Sturmian bounds for H₆⁵⁺ as a piece of the face-centred cubic lattice

Nuclei 1–6, each of charge 1, are fixed at (0,0,1), (0,1,0), (0,2,1), (1,1,1), (1,2,0) and (2,2,1), in units of 2/√2. An electron in ℝ³, at distances r₁, …, r₆ from them, has H = −½Δ − 1/r₁ − … − 1/r₆ in atomic units. We enclose its ground energy E.

Bounds are rounded outwards (lower ones down, upper ones up), and the ratios Mv/v up for E's lower bound and down for its upper one. Gaps and percentages of −E come from the printed bounds.

The point group Cs makes the sites within {1,6} and {2,5} equivalent. The table gives the distances Rᵢⱼ, the potential of the other charges Zⱼ, and ⟨H⟩ (rounded up) in each nucleus's own 1s orbital. Distances, overlaps and matrices are shown rounded, but used unrounded.
site | to 1 | to 2 | to 3 | to 4 | to 5 | to 6 | Σ Zⱼ/Rᵢⱼ | 1s energy
1 | 0 | 2 | 2.83 | 2 | 3.46 | 4 | 1.89 | −2.33
2 | 2 | 0 | 2 | 2 | 2 | 3.46 | 2.29 | −2.67
3 | 2.83 | 2 | 0 | 2 | 2 | 2.83 | 2.21 | −2.61
4 | 2 | 2 | 2 | 0 | 2 | 2 | 2.50 | −2.86
Site 4 gives E ≤ −2.86, and merging all 6 units of charge gives E ≥ −18.

In the inner product of −½Δ + k²/2, k/rᵢ = Σₙ Pᵢₙ/n, where Pᵢₙ projects on the n² Sturmians of shell n about site i (hydrogen orbitals, all with exponent k). So H ≥ −k²/2 exactly when K = Σ ZᵢPᵢₙ/n is at most k (Birman–Schwinger). Past shell N, replacing 1/n by 1/(N+1) raises K and gives a lower bound on E, while replacing it by 0 gives an upper bound. As Σₙ Pᵢₙ = 1, either leaves a finite matrix.

For N = 1, K ≤ 3 + ½Σ ZᵢPᵢ₁, and that sum's nonzero eigenvalues are those of Mᵢⱼ = S(Rᵢⱼ)Zⱼ, with the overlap S(R) = (1+kR)e^(−kR). For a positive v, the top one lies between the least and greatest (Mv)ᵢ/vᵢ (Collatz–Wielandt). At k = 3.6, S(2) = 0.0061 and the rest are under 0.0005. With v = 1 the greatest ratio is 1.031. So K ≤ 3 + 1.031/2 ≤ 3.6, and E ≥ −6.48.
For the upper bound, K ≥ Σ ZᵢPᵢ₁. At k = 1.6, S(2) = 0.171, S(2.83) = 0.060, S(3.46) = 0.026 and S(4) = 0.012. Here are M, with its columns summed over equivalent sites, and a v:
M | 1,6 | 2,5 | 3 | 4 | v | Mv/v
1 | 1.012 | 0.197 | 0.060 | 0.171 | 3 | 1.639
2 | 0.197 | 1.171 | 0.171 | 0.171 | 4 | 1.704
3 | 0.120 | 0.342 | 1 | 0.171 | 4 | 1.646
4 | 0.342 | 0.342 | 0.171 | 1 | 5 | 1.616
So K reaches 1.616 ≥ 1.6, and E ≤ −1.28.

More shells, with k tuned, give these bounds in interval arithmetic. Only functions invariant under Cs are needed, as the ground state is positive.
N | functions | tail 6/(N+1) | lower | upper | gap/(−E) | time
1 | 4 | 3 | −6.18 | −1.32 | 151% | 20 ms
2 | 18 | 2 | −3.84 | −2.09 | 54% | 20 ms
3 | 48 | 3/2 | −3.35 | −2.73 | 19% | 20 ms
4 | 100 | 6/5 | −3.27 | −3.07 | 6.2% | 30 ms
6 | 294 | 6/7 | −3.233 | −3.203 | 0.93% | 70 ms
8 | 648 | 2/3 | −3.227 | −3.213 | 0.43% | 0.3 s
11 | 1584 | 1/2 | −3.2237 | −3.2184 | 0.16% | 2.2 s
From N = 6 to 11 the gap falls like N^−2.9. The upper bound passes site 4's −2.86 by N = 4. An uncertified Ritz calculation in 294 Gaussians gives −3.2218.

A cut only misprices the weight beyond it. Here, uncertified, are the N = 11 trial state's weights ⟨Pᵢₙ⟩ in percent, the Gaussians' ⟨1/rᵢ⟩ = −∂E/∂Zᵢ, and the same derivative of the N = 2 lower bound.
site | n=1 | 2 | 3 | 4 | 5 | 6 | n>6 | ⟨1/rᵢ⟩ | at N=2
1 | 2.8 | 10.8 | 27.2 | 33.8 | 17.8 | 4.1 | 3.5 | 0.467 | 0.880
2 | 15.1 | 28.9 | 34.2 | 17.0 | 2.2 | 0.9 | 1.7 | 0.709 | 1.13
3 | 12.8 | 27.9 | 36.8 | 18.5 | 1.3 | 1.0 | 1.7 | 0.681 | 1.07
4 | 28.0 | 35.7 | 26.5 | 7.4 | 0.5 | 0.7 | 1.2 | 0.877 | 1.25
So ⟨−½Δ⟩ ≈ −3.222 + 2×0.467 + 2×0.709 + 0.681 + 0.877 ≈ 0.69. Cutting only some sites from 8 shells to 2 drops the lower bound from −3.227 to −3.474 for {1,6} (7.7% of −E), −3.320 for {2,5} (2.9%), −3.270 for {3} (1.3%) and −3.248 for {4} (0.65%).

Changing the charge of {3}, at N = 8:
charge | E
0.25 | [−2.777, −2.763]
0.5 | [−2.917, −2.903]
0.75 | [−3.065, −3.052]
1 | [−3.227, −3.213]
1.25 | [−3.412, −3.394]
1.5 | [−3.641, −3.611]
E is concave in it, with slope −⟨1/r₃⟩. So the chords from 1 to 0.5 and 1.25 prove 0.59 ≤ ⟨1/r₃⟩ ≤ 0.796.